Bound states of a network with six attractive vertices and one lead

The wires are AB, BC, BD, DF, HJ of length 1; AH, DE, DG, EH, FI, JK of length 2; KL of length 3. A half-infinite lead starts at I. A continuous ψ has the energy ∫ψ′² + Σαψ(vertex)², with α = −2 at E and J; α = −1 at B, C, I and K; α = 0 at D, H and L; α = 1 at A, F and G. Count the levels λ = −κ² below the continuum, and bound them.

Bounds on λ and κ are rounded outwards (lower ones down, upper ones up), and for the supersolution κ coth κℓ is rounded down and κ/sinh κℓ up. Percentages and factors come from the printed bounds, and are rounded up.

For given vertex values, named after the vertices, the least energy is approached with ψ linear on the wires and nearly constant on the leads:

5A²/2 + 2B² + 3D² − E² + 5F²/2 + 3G²/2 + 2H² − I²/2 − J²/2 − K²/6 + L²/3 − 2AB − AH − 2BC − 2BD − DE − 2DF − DG − EH − FI − 2HJ − JK − 2KL/3
= (3/2)(G − D/3)² − (1/2)(I + F)² + 3(F − D/3)² + (1/3)(L − K)² − (1/2)(K + J)² + (5/2)(A − 2B/5 − H/5)² + (5/2)(D − 2B/5 − E/5)² − (11/10)(E + 2B/11 + 5H/11)² + (68/55)(B − 55C/68 − 3H/34)² − (55/68)(C + 6H/55)² + (117/55)(H − 55J/117)² − (55/117)J².

With five negative squares, there are exactly five negative levels.

Cutting every wire at its midpoint lowers all levels, and forcing ψ = 0 at a vertex's neighbours raises the lowest. Either way, each attractive vertex is left at the centre of a star, whose κ solves one equation.

vertex | cut star | pinned star
B | κ[3 tanh(κ/2)] = 1, κ ≤ 0.84 | unbound: Σ1/ℓ = 3 ≥ 1
C | κ[tanh(κ/2)] = 1, κ ≤ 1.544 | unbound: Σ1/ℓ = 1 ≥ 1
E | κ[2 tanh(κ)] = 2, κ ≤ 1.2 | κ[2 coth(2κ)] = 2, κ ≥ 0.957
I | κ[1 + tanh(κ)] = 1, κ ≤ 0.64 | κ[1 + coth(2κ)] = 1, κ ≥ 0.398
J | κ[tanh(κ/2) + tanh(κ)] = 2, κ ≤ 1.362 | κ[coth(κ) + coth(2κ)] = 2, κ ≥ 0.742
K | κ[tanh(κ) + tanh(3κ/2)] = 1, κ ≤ 0.714 | κ[coth(2κ) + coth(3κ)] = 1, κ ≥ 0.323

So −2.39 ≤ λ₁ ≤ −0.915.

For given vertex values, the least energy plus κ²∫ψ² is a quadratic form. Its matrix Q has the diagonal α + κ×(leads) + Σκ coth κℓ and the off-diagonals −κ/sinh κℓ. At κ = 1.02, (κ coth κℓ, κ/sinh κℓ) is (1.324, 0.846) for ℓ = 1; (1.055, 0.270) for ℓ = 2; (1.024, 0.096) for ℓ = 3. Rounded down and applied to (5, 13, 34, 6, 50, 2, 1, 14, 1, 39, 10, 1), Q gives

A: 3.379×5 − 0.846×13 − 0.270×14 = 2.117
B: 2.972×13 − 0.846×(5 + 34 + 6) = 0.566
C: 0.324×34 − 0.846×13 = 0.018
D: 4.758×6 − 0.846×(13 + 2) − 0.270×(50 + 1) = 2.088
E: 0.110×50 − 0.270×(6 + 14) = 0.1
F: 3.379×2 − 0.846×6 − 0.270×1 = 1.412
G: 2.055×1 − 0.270×6 = 0.435
H: 3.434×14 − 0.270×(5 + 50) − 0.846×39 = 0.232
I: 1.075×1 − 0.270×2 = 0.535
J: 0.379×39 − 0.846×14 − 0.270×10 = 0.237
K: 1.079×10 − 0.270×39 − 0.096×1 = 0.164
L: 1.024×1 − 0.096×10 = 0.064

Such a positive vector with no negative row (a supersolution) makes Q positive semidefinite, so λ₁ ≥ −1.0404. In general Q has one negative pivot for each level below −κ². Take the pivots from A to L.

At κ = 1.015 they are 3.37, 2.75, 0.061, 3.38, 0.079, 3.10, 2.02, 2.37, 1.04, 0.070, 0.025, 0.644, and at 1.014 the negative one is K's −0.077, so −1.0303 ≤ λ₁ ≤ −1.0281.
At κ = 0.968 they are 3.30, 2.66, 0.017, −0.271, 0.319, 3.46, 2.03, 3.56, 0.952, 0.096, 0.135, 0.890, and at 0.967 the negative ones are D's −0.56 and K's −0.032, so −0.9371 ≤ λ₂ ≤ −0.9350.
At κ = 0.934 they are 3.25, 2.59, −0.015, 9.70, −0.050, 3.19, 1.97, 4.80, 0.886, 0.098, 0.028, 0.485, and at 0.933 the negative ones are C's −0.016, E's −0.052 and K's −0.0077, so −0.8724 ≤ λ₃ ≤ −0.8704.
At κ = 0.451 they are 2.70, 1.85, −0.437, 3.47, −0.798, 2.44, 1.57, 2.49, 0.00093, −0.707, 0.416, 0.365, and at 0.45 the negative ones are C's −0.44, E's −0.80, I's −0.00074 and J's −0.65, so −0.20341 ≤ λ₄ ≤ −0.20250.
At κ = 0.275 they are 2.57, 1.70, −0.550, 3.18, −0.972, 2.29, 1.48, 2.27, −0.275, −0.856, 0.220, 0.00037, and at 0.274 the negative ones are C's −0.55, E's −0.97, I's −0.28, J's −0.86 and L's −0.0025, so −0.07563 ≤ λ₅ ≤ −0.07507.

Against those upper bounds, κ² of the deepest cut stars overstates the binding energies by at most a factor of 2.4, 99%, 66%, a factor of 3.5 and a factor of 6.8, and the supersolution, with κ set just above the numerical ground state's, overstates the first by at most 1.2%.

With R the inverse of the zero-energy form's matrix, changing one α by −1/Rᵥᵥ makes that form singular, and a level passes through zero.

vertex | α | Rᵥᵥ | the count becomes
A | 1 | 2/5 | 6 for α < −3/2
B | −1 | 0 | 5 for every α
C | −1 | −68/55 | 4 for α ≥ −13/68 ≈ −0.191
D | 0 | 4/11 | 6 for α < −11/4
E | −2 | −10/11 | 4 for α ≥ −9/10 ≈ −0.900
F | 1 | 37/99 | 6 for α < −62/37 ≈ −1.68
G | 1 | 70/99 | 6 for α < −29/70 ≈ −0.414
H | 0 | 0 | 5 for every α
I | −1 | −161/99 | 4 for α ≥ −62/161 ≈ −0.385
J | −2 | −117/55 | 4 for α ≥ −179/117 ≈ −1.53
K | −1 | −227/55 | 4 for α ≥ −172/227 ≈ −0.758
L | 0 | −62/55 | 4 for α ≥ 55/62 ≈ 0.887